Temple and Lehmann bounds for a Cornell potential with a Gaussian contact term for bottomonium in the s wave

In the continuum in three dimensions, H = −0.2∇² + V(r), in GeV and GeV⁻¹, for two quarks of mass 5, with V(r) = −0.5/r + 0.18r + 0.2e^(−r²). Bound the lowest level E with ℓ = 0, using N-term polynomials in r times r e^(−1.5r) or in r² times r e^(−0.6r²) as reduced radial functions. Errors are relative to the kinetic energy.

Bounds are rounded outwards (lower ones down, upper ones up), and Temple's parameter ρ is rounded down. Errors and the gap come from the printed numbers.

Temple's bound, E ≥ ⟨H⟩ − σ²/(ρ − ⟨H⟩) with σ² = ⟨H²⟩ − ⟨H⟩², follows from (H − E)(H − ρ) ≥ 0. It needs a ρ above ⟨H⟩ and no higher than the rest of this sector's spectrum. Interval arithmetic shows V ≥ 0.5688 − 0.928/r. That Coulomb potential, a constant plus 0.2[−b/r] with b = 4.64, adds 0.2[−b²/(2n + 2)²] to that constant for n nodes. It therefore has its second level at 0.5688 + 0.2[−(4.64/4)²] ≈ 0.2997, so take ρ = 0.29. For reference, node counting gives −0.03432591 < E < −0.03432590, with a kinetic energy near 0.392. The tables give the N-term Ritz upper bound, that state's variance and Temple bound, and Lehmann's lower bound. Brackets give errors from the middle of the node count's interval.

For u = r e^(−1.5r), Hu/u = 0.1/r − 0.45 + 0.18r + 0.2e^(−r²). ⟨1/r⟩ = 3/2 = 1.5, ⟨r⟩ = 1 and ⟨e^(−r²)⟩ ≈ 0.455538, so ⟨H⟩ ≈ −0.0288924. The square is 0.01/r² − 0.09/r + 0.2385 − 0.162r + 0.0324r² + 0.04e^(−r²)/r − 0.18e^(−r²) + 0.072r e^(−r²) + 0.04e^(−2r²), so ⟨H²⟩ ≈ 0.045000000 − 0.135000000 + 0.238500000 − 0.162000000 + 0.043200000 + 0.039151900 − 0.081996829 + 0.021275322 + 0.011907056 ≈ 0.0200374 and σ² ≈ 0.019203. Temple subtracts 0.019203/0.31889 ≈ 0.06022.
With u normalized and ru added, the matrices of 1, H and H² are S ≈ [[1, 1], [1, 1.33333]], H ≈ [[−0.0288924, −0.0509019], [−0.0509019, 0.148014]] and G ≈ [[0.0200374, −0.0694775], [−0.0694775, 0.333434]]. From the unrounded entries, Ritz's equation is λ² − 0.633884λ − 0.0206025 ≈ 0. Lehmann's bound, the best Temple bound in the span, is the root below ρ of det(G − ρH − λ(H − ρS)), here λ² − 3.40887λ − 0.131175 ≈ 0.
N | Ritz | its σ² | its Temple bound | Lehmann
1 | −0.0288 (1.4%) | 0.0192 | −0.090 (14%) | −0.090 (14%)
2 | −0.0309 (0.87%) | 0.00648 | −0.052 (4.5%) | −0.0381 (0.96%)
3 | −0.03413 (0.050%) | 0.00156 | −0.0390 (1.2%) | −0.0357 (0.35%)
4 | −0.03415 (0.045%) | 0.001055 | −0.0375 (0.81%) | −0.03501 (0.17%)
6 | −0.0343190 (0.0018%) | 0.000235 | −0.03505 (0.18%) | −0.03448 (0.039%)
8 | −0.0343238 (0.00054%) | 0.0000328 | −0.034425 (0.025%) | −0.034344 (0.0046%)
At N = 8 (2.2 s), the Ritz state's innermost 1% of probability carries 76% of σ², and its outermost 1% carries 5%. The node count's ρ = 0.468 would take Lehmann's bound to −0.0343295 (0.00092%).

For u = r e^(−0.6r²), Hu/u = −0.5/r + 0.72 + 0.18r − 0.288r² + 0.2e^(−r²). ⟨1/r⟩ = 0.4√30/√π ≈ 1.23607745, ⟨r⟩ = √30/(3√π) ≈ 1.03006454, ⟨r²⟩ = 5/4 = 1.25 and ⟨e^(−r²)⟩ = 6√66/121 ≈ 0.402844880, so ⟨H⟩ ≈ 0.00794187. The square is 0.25/r² − 0.72/r + 0.3384 + 0.5472r − 0.38232r² − 0.10368r³ + 0.082944r⁴ − 0.2e^(−r²)/r + 0.288e^(−r²) + 0.072r e^(−r²) − 0.1152r²e^(−r²) + 0.04e^(−2r²), so ⟨H²⟩ ≈ 0.600000 − 0.889976 + 0.338400 + 0.563651 − 0.477900 − 0.177995 + 0.216000 − 0.134845 + 0.116019 + 0.022066 − 0.031642 + 0.009186 ≈ 0.15296 and σ² ≈ 0.15290. Temple subtracts 0.15290/0.28206 ≈ 0.5421.
Adding r²u gives S ≈ [[1, 1.25], [1.25, 2.60417]], H ≈ [[0.00794187, −0.00107952], [−0.00107952, 0.664086]] and G ≈ [[0.152964, 0.0558128], [0.0558128, 0.60684]]. From the unrounded entries, Ritz's equation is λ² − 0.659968λ + 0.00506200 ≈ 0. Lehmann's is λ² − 0.842914λ − 0.556514 ≈ 0.
N | Ritz | its σ² | its Temple bound | Lehmann
1 | 0.008 (11%) | 0.153 | −0.535 (128%) | −0.535 (128%)
2 | 0.008 (11%) | 0.1486 | −0.519 (124%) | −0.436 (102%)
3 | −0.015 (4.9%) | 0.1395 | −0.473 (112%) | −0.317 (72%)
4 | −0.017 (4.4%) | 0.1436 | −0.485 (115%) | −0.309 (70%)
6 | −0.024 (2.6%) | 0.140 | −0.470 (111%) | −0.278 (62%)
8 | −0.0270 (1.9%) | 0.1354 | −0.455 (107%) | −0.267 (59%)
At N = 8 (0.1 s), the Ritz state's innermost 1% of probability carries 82% of σ², and its outermost 1% carries 1%.

With ρ = 0.29, the tables give at best −0.034344 ≤ E ≤ −0.0343238, a gap of 0.0052%.